Temple and Schur bounds for Cu₅ as a ring of 5

All 5 sites are Cu²⁺ (s = 1/2). H = Σ J Sᵢ·Sⱼ over 5 bonds (model values, cm⁻¹):
J = 35 on 2–3
J = 30 on 1–2, 1–5, 3–4
J = 26 on 4–5
Bound E(S), the lowest energy of total spin S, and find the ground state's spin.

Bounds are rounded outwards (lower ones down, upper ones up), and the squared elements w and the terms of Schur's sum are rounded up. Errors and differences come from the printed numbers.

With S(…) summing spins, H is H₀ = 30 S₁·S(2,5) + 30 S₃·S₄ plus V = 35 S₂·S₃ + 26 S₄·S₅. If S(2,5), S(1,2,5) and S(3,4) have spins a, b and c, H₀ has Kambe's levels ε = −15 a(a+1) + 15 b(b+1) + 15 c(c+1) − 33.75. Piece by piece,
  35 S₂·S₃ ≥ −35×(1/2)×(1/2 + 1) = −26.25
  26 S₄·S₅ ≥ −26×(1/2)×(1/2 + 1) = −19.5
So V ≥ −26.25 − 19.5 = −45.75.

By Weyl, a sector's nth level is at least its nth ε − 45.75; ρ is this bound for n = 2. Its first Kambe state has ⟨H⟩ = η ≥ E, where each bond of V adds J × projection factors × the dot product of the groups it joins. V's squared elements w to other states follow from 6j symbols, and only nonzero ones are listed. Temple gives E ≥ η − Σw/(ρ − η) if η < ρ. The Schur complement gives E ≥ L if L < ρ and Σ w/(ε − 45.75 − L) ≤ η − L.

S = 1/2, 5 multiplets: (a, b, c) = (1, 1/2, 0) at ε = −52.5, (0, 1/2, 0) at −22.5, (1, 1/2, 1) at −22.5, (0, 1/2, 1) at 7.5, …
  η = −52.5 + 0 + 0 = −52.5, and ρ = −68.25.
  To (1, 1/2, 1) at −22.5: w = (35 − 26)²×1/12 = 6.75
  To (0, 1/2, 1) at 7.5: w = (35 + 26)²×1/16 < 232.6
  To (1, 3/2, 1) at 22.5: w = (35 − 26)²×1/24 = 3.375
  Temple fails, as η ≥ ρ.
  Schur: L = −69.02 works, as 6.75/0.77 + 232.6/30.77 + 3.375/45.77 ≤ 8.767 + 7.56 + 0.074 = 16.401 ≤ 16.52.

S = 3/2, 4 multiplets: (a, b, c) = (1, 1/2, 1) at ε = −22.5, (1, 3/2, 0) at −7.5, (0, 1/2, 1) at 7.5, (1, 3/2, 1) at 22.5.
  η = −22.5 + 35×(2/3)×(1/2)×(1/2) + 26×(1/2)×(2/3)×(1/2) = −37/3, between −12.334 and −12.333, and ρ = −53.25.
  To (1, 3/2, 0) at −7.5: w = (35 − 26)²×1/48 = 1.6875
  To (0, 1/2, 1) at 7.5: w = (35 − 26)²×1/48 = 1.6875
  To (1, 3/2, 1) at 22.5: w = (35 + 26)²×5/144 < 129.3
  Temple fails, as η ≥ ρ.
  Schur: L = −53.3 works, as 1.6875/0.05 + 1.6875/15.05 + 129.3/30.05 ≤ 33.75 + 0.113 + 4.303 = 38.166 ≤ 40.966.

S = 5/2, 1 multiplet: (a, b, c) = (1, 3/2, 1) at ε = 22.5.
  η = 22.5 + 35×(1/3)×(1/2)×(3/2) + 26×(1/2)×(1/3)×(3/2) = 37.75, which is E.

Diagonalization certifies −58.278 ≤ E(1/2) ≤ −58.277. Errors from that upper end, relative to η − E ≈ −52.5 + 58.277 = 5.777, with Schur and Ritz keeping the lowest Kambe states exactly:
  Weyl: ≥ −98.25 (692%)
  1 state: ≥ −69.02 (186%), ≤ −52.5 (100%)
  3 states: ≥ −63.42 (89%), ≤ −54.18 (71%)
  4 states: ≥ −60.14 (32%), ≤ −57.40 (15%)

So S = 1/2 is lowest, by between −53.3 + 58.277 = 4.977 and −12.333 + 58.278 = 45.945 cm⁻¹.